Two qubits with XX coupling, and one mode with anisotropic coupling

With Pauli matrices X, Y, Z and an untruncated oscillator a, in units of a's quantum,
H = 0.5Z₁ + Z₂ + 0.25X₁X₂ + a†a + [(0.8(X₁ + X₂) − 0.4i(Y₁ + Y₂))a† + h.c.].
Bound the ground energy E from below, by sums of squares and by constraints on the ground state's moments.

Bounds are rounded outwards (lower ones down, upper ones up). Gaps and percentages come from the printed numbers, unless stated otherwise.

H is real and commutes with Z₁Z₂(−1)^(a†a). A Ritz state with up to 16 quanta gives E ≤ −2.59448727, which is S ≈ 1.07 below the uncoupled level at −1.521. Dropping the square A†A with A = 0.8(X₁ + X₂) − 0.4i(Y₁ + Y₂) + a leaves −1.6 − 0.14Z₁ + 0.36Z₂ − 1.03X₁X₂ − 0.32Y₁Y₂, so E ≥ −3.0397, a gap of 0.42 S.

Any other squares A†A may be dropped too, if what remains acts on the qubits alone. Letting A combine a, a† and qubit operators of the same symmetry gives −2.7214, closing 71% of that gap. Further terms in A, the best pair first, with the runners-up in brackets:
Z₁Z₂a and Z₁Z₂a†: −2.6227, 94% closed (in their place, the pair with Y₁Y₂a would reach about −2.6261 and that with Z₁a −2.6431).
Z₁a and Z₁a†: −2.6196, 94% closed (in their place, the pair with Z₂a would reach about −2.6196 and that with X₁X₂a −2.6212).
X₁X₂a and X₁X₂a†: −2.6163, 95% closed (in their place, the pair with iY₁X₂a would reach about −2.6163 and that with Z₂a −2.6177).

Pruned and rounded, such a certificate is H = R + Σ Qᵢⱼvᵢ†vⱼ, with Q positive semidefinite and given by its lower triangle:
v = (X₁, iY₁, X₂, iY₁Z₂, Z₁X₂, iZ₁Y₂, a, a†, Z₁a, Z₁Z₂a, Z₁Z₂a†),
Q = [0.062; −0.253, 1.139; 0.013, −0.077, 0.016; −0.014, 0.105, −0.029, 0.065; 0.021, 0.036, 0.005, −0.036, 0.855; 0.056, −0.208, −0.033, 0.103, −0.387, 0.423; 0.046, −0.167, 0.005, −0.003, 0.137, 0.007, 0.057; −0.031, 0.107, 0, −0.006, −0.08, −0.022, −0.037, 0.028; −0.126, 0.682, −0.057, 0.075, 0.54, −0.284, 0, 0, 0.753; 0.018, −0.011, −0.035, 0.086, −0.084, 0.208, 0.019, −0.024, 0, 0.143; 0.021, −0.064, −0.006, 0.017, 0.032, 0.047, 0.024, −0.019, 0, 0.037, 0.019].
Expanding reproduces H's terms with oscillators, for example:
X₁a: 0.046 − 0.031 + 0.682 + 0.086 + 0.017 = 0.8
iY₁a: 0.126 + 0.167 + 0.107 = 0.4
X₂a: 0.005 + 0.54 + 0.208 + 0.047 = 0.8
iY₂a: 0.084 + 0.032 + 0.284 = 0.4
a†a: 0.057 + 0.028 + 0.753 + 0.143 + 0.019 = 1
X₁Z₂a: −0.011 − 0.064 + 0.075 = 0
iY₁Z₂a: −0.018 + 0.021 + 0.003 − 0.006 = 0
Z₁X₂a: −0.057 + 0.137 − 0.08 = 0
iZ₁Y₂a: 0.035 − 0.006 − 0.007 − 0.022 = 0
a²: −0.037 + 0.037 = 0
What remains is R = −2.607 − 0.016(Z₁ − Z₂) − 0.054(X₁X₂ + Y₁Y₂) − 0.056Z₁Z₂, whose lowest eigenvalue gives E ≥ −2.664. This short version closes 84% of the first gap.

Allowing every A that is linear in the oscillator is the same as minimizing ⟨H⟩ over moments of degree 2 with all ⟨A†A⟩ ≥ 0, and gives −2.6163. An eigenstate also has ⟨[H, O]⟩ = 0, which that optimum violates. Of the most violated cases, these four gain most, with shares from unrounded bounds:
[H, X₁a] = −0.8 − 0.4Z₁ − 0.8X₁X₂ + 0.4iX₁Y₂ − X₁a + iY₁a + 0.8(Z₁a² − Z₁a†a) has the mean 0.13. Imposed alone, it closes 45% of what is left.
[H, X₁Z₂a] = −0.8Z₂ + 0.4(X₁X₂ − Z₁Z₂) − 0.8iX₁Y₂ − 0.5iY₂a − X₁Z₂a + iY₁Z₂a − 0.8(X₁X₂a² − X₁X₂a†a − Z₁Z₂a² + Z₁Z₂a†a) − 1.6i(X₁Y₂a² + X₁Y₂a†a) has the mean −0.18. Imposed alone, it closes 44% of what is left.
[H, Z₁X₂a] = −0.8Z₁ + 0.4(X₁X₂ − Z₁Z₂) − 0.8iY₁X₂ − 0.5iY₁a − Z₁X₂a + 2iZ₁Y₂a − 0.8(X₁X₂a² − X₁X₂a†a − Z₁Z₂a² + Z₁Z₂a†a) − 1.6i(Y₁X₂a² + Y₁X₂a†a) has the mean 0.12. Imposed alone, it closes 27% of what is left.
[H, iY₁a] = −0.4 − 0.8Z₁ − 0.8iY₁X₂ − 0.4Y₁Y₂ + X₁a − iY₁a − 0.5Z₁X₂a − 1.6(Z₁a² + Z₁a†a) has the mean −0.18. Imposed alone, it closes 2.9% of what is left.
A ground state has ⟨O†[H, O]⟩ ≥ 0 as well, since O cannot lower its energy. One case limits the fourth moment:
O = a²: ⟨1.6(X₁a†²a + X₂a†²a) − 0.8i(Y₁a†²a + Y₂a†²a) + 2a†²a²⟩ ≤ 0.

In the table O runs over the products whose commutator fits the degree, and ⟨Oᵢ†[H, Oⱼ]⟩ is a positive matrix.
constraints | moments | lower bound | gap/S | time
degree 2: squares | 27 | −2.6163 | 0.020 | 8 ms
and [H, O] | 27 | −2.59518 | 6.5e-4 | 10 ms
and O†[H, O] | 27 | −2.59511 | 5.8e-4 | 20 ms
degree 4: squares alone | 65 | −2.6163 | 0.020 | 30 ms
and O†[H, O] for O = a² | 65 | −2.5972 | 0.0025 | 20 ms
and [H, O] | 65 | −2.594516 | 2.7e-5 | 20 ms
and O†[H, O] | 65 | −2.59448730* | 2.8e-8 | 80 ms
*Proved, but the solver was too inaccurate to tell whether these constraints give more.
Squares of degree 4 alone gain nothing, as their quartic terms cannot cancel. The solver's residuals are bounded with the ground state's ‖aᵏψ‖ ≤ 2.4ᵏ, which follows from taking those powers for O. Maximizing ⟨H⟩ under the last row's constraints gives E ≤ −2.59423 with no trial state.

With ⟨H⟩ held below the Ritz bound, the sixth row encloses these moments of the equal mixture of ground states:
moment | first row's optimum (uncertified) | proved
⟨Z₁⟩ | −0.185 | [−0.184, −0.181]
⟨Z₂⟩ | −0.429 | [−0.417, −0.411]
⟨X₁X₂⟩ | 0.878 | [0.885, 0.887]
⟨X₁a⟩ | −1.454 | [−1.460, −1.457]
⟨iY₁a⟩ | −0.074 | [−0.066, −0.063]
⟨X₂a⟩ | −1.335 | [−1.364, −1.359]
⟨iY₂a⟩ | −0.036 | [−0.019, −0.012]
⟨a²⟩ | 2.187 | [2.222, 2.226]
⟨a†a⟩ | 2.236 | [2.26, 2.28]